Closed-form bounds for a C₂₁H₁₅ radical with four hexagons in the Hubbard model

The molecule is C₂₁H₁₅, with the SMILES [CH2]c1ccc2ccc3cccc(-c4ccccc4)c3c2c1. Its 21 carbons, numbered in that order, have one π orbital each, and the 24 bonds are 1–2–…–18, 19–20–21, 2–21, 5–20, 8–19, 12–19 and 13–18. The Hamiltonian is H = −t Σ hᵢⱼ + U Σ nᵢ↑nᵢ↓, where hᵢⱼ = Σσ (c†ᵢσ cⱼσ + h.c.) hops along a bond. Here t = 1 and U = 2.4, so energies are in units of t.

We bracket E₀, the lowest energy of this finite lattice model with 21 π electrons, from the bond graph and its spectrum. Working figures are rounded, while bounds come from interval arithmetic.

Bounds are rounded outwards (lower ones down, upper ones up), and working figures to the nearest. Gaps and percentages come from the printed bounds, and a percentage after “at least” is rounded down.

The graph is bipartite, with the 11 atoms 1, 3, 5, 7, 9, 11, 13, 15, 17, 19 and 21 on one sublattice and 10 on the other, so by Lieb's theorem the ground state has spin 1/2. Its adjacency matrix A has one zero eigenvalue, and the others are ±x, where y = x² solves y¹⁰ − 24y⁹ + 242y⁸ − … + 196 = 0. So x = 2.5021, 2.1708, 1.9501, 1.6255, 1.4142, 1.2562, 1.0607, 1, 0.7224 and 0.5973. Dropping the repulsion gives E₀ ≥ −2Σx ≥ −28.599.

At half filling the repulsion equals 1.2Σ(nᵢ − 1)². Give each atom all of its repulsion and half of each hop. Its d neighbours act as one orbital with hopping √d/2, so that star's lowest energy is 0.6 − √(0.36 + d). With one of degree 1, 13 of degree 2 and seven of degree 3, E₀ ≥ −0.5662 − 13×0.9363 − 7×1.2331 = −21.3698.

Langer and Mattis's bound splits H − 12.6 by spin, into two copies of Tσ + 0.6Σsᵢ(nᵢσ − ½), where Tσ is one spin's hopping and sᵢ = 2nᵢ,−σ − 1 = ±1 is conserved. With s the diagonal matrix of those signs, each is at least −½tr√(A² + 0.36 − 0.6(As + sA)). Changing sign on one sublattice reverses only the last term, so by concavity it can be dropped:
E₀ ≥ 12.6 − tr√(A² + 0.36) ≈ 12.6 − 2(2.5730 + 2.2522 + 2.0403 + 1.7327 + 1.5362 + 1.3921 + 1.2186 + 1.1662 + 0.9391 + 0.8466) − 0.6 = −19.3940, and the certified bound is E₀ ≥ −19.395.

For upper bounds, let the two spins fill the negative levels of −A with opposite staggered potentials ±Δ. At Δ = 0.5, with ω = √(x² + Δ²), each eigenvalue ±x contributes −x²/ω to the hopping energy and Δ/ω to the total staggered moment.

x | eigenvalues | ω | x²/ω | Δ/ω
2.5021 | 2 | 2.5516 | 2.4536 | 0.1960
2.1708 | 2 | 2.2276 | 2.1154 | 0.2245
1.9501 | 2 | 2.0132 | 1.8890 | 0.2484
1.6255 | 2 | 1.7007 | 1.5536 | 0.2940
1.4142 | 2 | 1.5000 | 1.3333 | 0.3333
1.2562 | 2 | 1.3520 | 1.1672 | 0.3698
1.0607 | 2 | 1.1726 | 0.9595 | 0.4264
1.0000 | 2 | 1.1180 | 0.8945 | 0.4472
0.7224 | 2 | 0.8786 | 0.5940 | 0.5691
0.5973 | 2 | 0.7790 | 0.4580 | 0.6418
0.0000 | 1 | 0.5000 | 0.0000 | 1.0000

The hopping energy is −26.8362, and the moment per atom is m = 0.40481. Each atom's double occupancy is (1 − mᵢ²)/4, and uneven moments only lower the total, so this spin-density wave's repulsion is at most 12.6(1 − m²) ≈ 10.5352, and E₀ ≤ −16.300. A self-consistent unrestricted determinant reaches −16.417, with |n↑ − n↓| = 0.77 (1), 0.47 (21), 0.41 (3), 0.39 (4, 7), 0.37 (6), 0.36 (9), 0.33 (11), 0.31 (2, 10), 0.28 (5, 12, 20), 0.27 (14, 18, 19), 0.26 (16), 0.25 (15, 17), 0.24 (8) and 0.22 (13) on the atoms in brackets.

A product of singlets puts the six-electron ground state on the hexagons {2, 3, 4, 5, 20, 21}, {8, 9, 10, 11, 12, 19} and {13, 14, 15, 16, 17, 18} (at most −4.9928 each) and the two-electron one on 6–7 (1.2 − √5.44 = −1.1324), and leaves one electron on atom 1. The other five bonds average to zero, so E₀ ≤ −16.110.

With the unrestricted determinant, −19.395 ≤ E₀ ≤ −16.417, a gap of 18% of that state's binding energy from separate atoms. A matrix-product state of bond dimension 200 reaches −18.172, so at least 58% of that gap is on the upper side. Redoing the closed-form constructions at other U gives:

U | E₀ ≥ | ≤ spin-density wave | ≤ product of singlets | gap to the best of these
0.5 | −26.231 | −25.979 | −23.591 | 0.97%
1 | −24.120 | −23.368 | −21.364 | 3.2%
2 | −20.587 | −18.214 | −17.464 | 13%
4 | −15.586 | −11.018 | −11.834 | 32%
8 | −10.102 | −5.861 | −6.616 | 53%
16 | −5.686 | −2.982 | −3.427 | 66%